The curvature of the energy in N for the spin-1/2 XXZ model on a graph of five sites and eight bonds

The bonds ⟨ij⟩ are 1–2, 1–3, 2–3, 2–4, 2–5, 3–4, 3–5, 4–5. H = Σ J [Δ SᵢᶻSⱼᶻ − SᵢˣSⱼˣ − SᵢʸSⱼʸ], in the sector whose total Sᶻ is N below its maximum. With E(N) the lowest eigenvalue, is G = E(N + 1) + E(N − 1) − 2E(N) positive?
  N = 2; J = 4; Δ = 2

Bounds are rounded outwards (lower ones down, upper ones up). Percentages come from the rounded numbers as printed.

Take N = 1. No off-diagonal element is positive, so by Perron–Frobenius some ground state is nonnegative and has every symmetry. Up to the site permutations (2 3) and (4 5), the amplitudes (with their weights) are ψ₁ on ↓↑↑↑↑ (1), ψ₂ on ↑↓↑↑↑ (2), ψ₃ on ↑↑↑↓↑ (2). The weight w counts the configurations that share an amplitude. H is symmetric for the squared norm Σ wψ², and ⟨H⟩ = Σ wψ(Hψ)/Σ wψ². On the amplitudes, H acts as
  (Hψ)₁ = 8ψ₁ − 4ψ₂
  (Hψ)₂ = −2ψ₁ − 2ψ₂ − 4ψ₃
  (Hψ)₃ = −4ψ₂ + 2ψ₃
For any positive ψ, the lowest level is a weighted average of the entry-by-entry ratios Hψ/ψ, as the overlap of ψ with that nonnegative ground state shows. So the least ratio is a lower bound (Barta), while ⟨H⟩ is an upper bound. ψ = (6, 19, 11) gives Hψ = (−28, −94, −54), with ratios of about −4.67, −4.95, −4.91. The least gives E(1) ≥ −94/19 ≥ −4.9474, and ⟨H⟩ = (−168 − 3572 − 1188)/(36 + 722 + 242) = −4.928.

Take N = 2. The amplitudes (with their weights) are ψ₁ on ↓↓↑↑↑ (2), ψ₂ on ↓↑↑↓↑ (2), ψ₃ on ↑↓↓↑↑ (1), ψ₄ on ↑↓↑↓↑ (4), ψ₅ on ↑↑↑↓↓ (1). Now
  (Hψ)₁ = −2ψ₁ − 4ψ₂ − 2ψ₃
  (Hψ)₂ = −4ψ₁ − 6ψ₂ − 4ψ₄
  (Hψ)₃ = −4ψ₁ − 8ψ₃ − 8ψ₄
  (Hψ)₄ = −2ψ₂ − 2ψ₃ − 8ψ₄ − 2ψ₅
  (Hψ)₅ = −8ψ₄
ψ = (12, 17, 37, 22, 13) gives Hψ = (−166, −238, −520, −310, −176), with ratios of about −13.83, −14, −14.05, −14.09, −13.54. The least gives E(2) ≥ −155/11 ≥ −14.0910, and ⟨H⟩ = (−3984 − 8092 − 19240 − 27280 − 2288)/(288 + 578 + 1369 + 1936 + 169) = −491/35 ≤ −14.0285.

Take N = 3. The amplitudes (with their weights) are ψ₁ on ↓↓↓↑↑ (1), ψ₂ on ↓↓↑↓↑ (4), ψ₃ on ↓↑↑↓↓ (1), ψ₄ on ↑↓↓↓↑ (2), ψ₅ on ↑↓↑↓↓ (2). Now
  (Hψ)₁ = −8ψ₂
  (Hψ)₂ = −2ψ₁ − 8ψ₂ − 2ψ₃ − 2ψ₄
  (Hψ)₃ = −8ψ₂ − 8ψ₃ − 4ψ₅
  (Hψ)₄ = −4ψ₂ − 6ψ₄ − 4ψ₅
  (Hψ)₅ = −2ψ₃ − 4ψ₄ − 2ψ₅
ψ = (13, 22, 37, 17, 12) gives Hψ = (−176, −310, −520, −238, −166), with ratios of about −13.54, −14.09, −14.05, −14, −13.83. The least gives E(3) ≥ −155/11 ≥ −14.0910, and ⟨H⟩ = (−2288 − 27280 − 19240 − 8092 − 3984)/(169 + 1936 + 1369 + 578 + 288) = −491/35 ≤ −14.0285.

Hence G ≥ −14.091 − 4.9474 − 2·(−14.0285) = 9.0186 and G ≤ −14.0285 − 4.928 − 2·(−14.091) = 9.2255, a range of 2.3% of the uncertified numerical value 9.101. So G > 0, and at any chemical potential μ strictly between −9.0811 and −0.0625, E − μN is lower at N = 2 than at 1 or 3.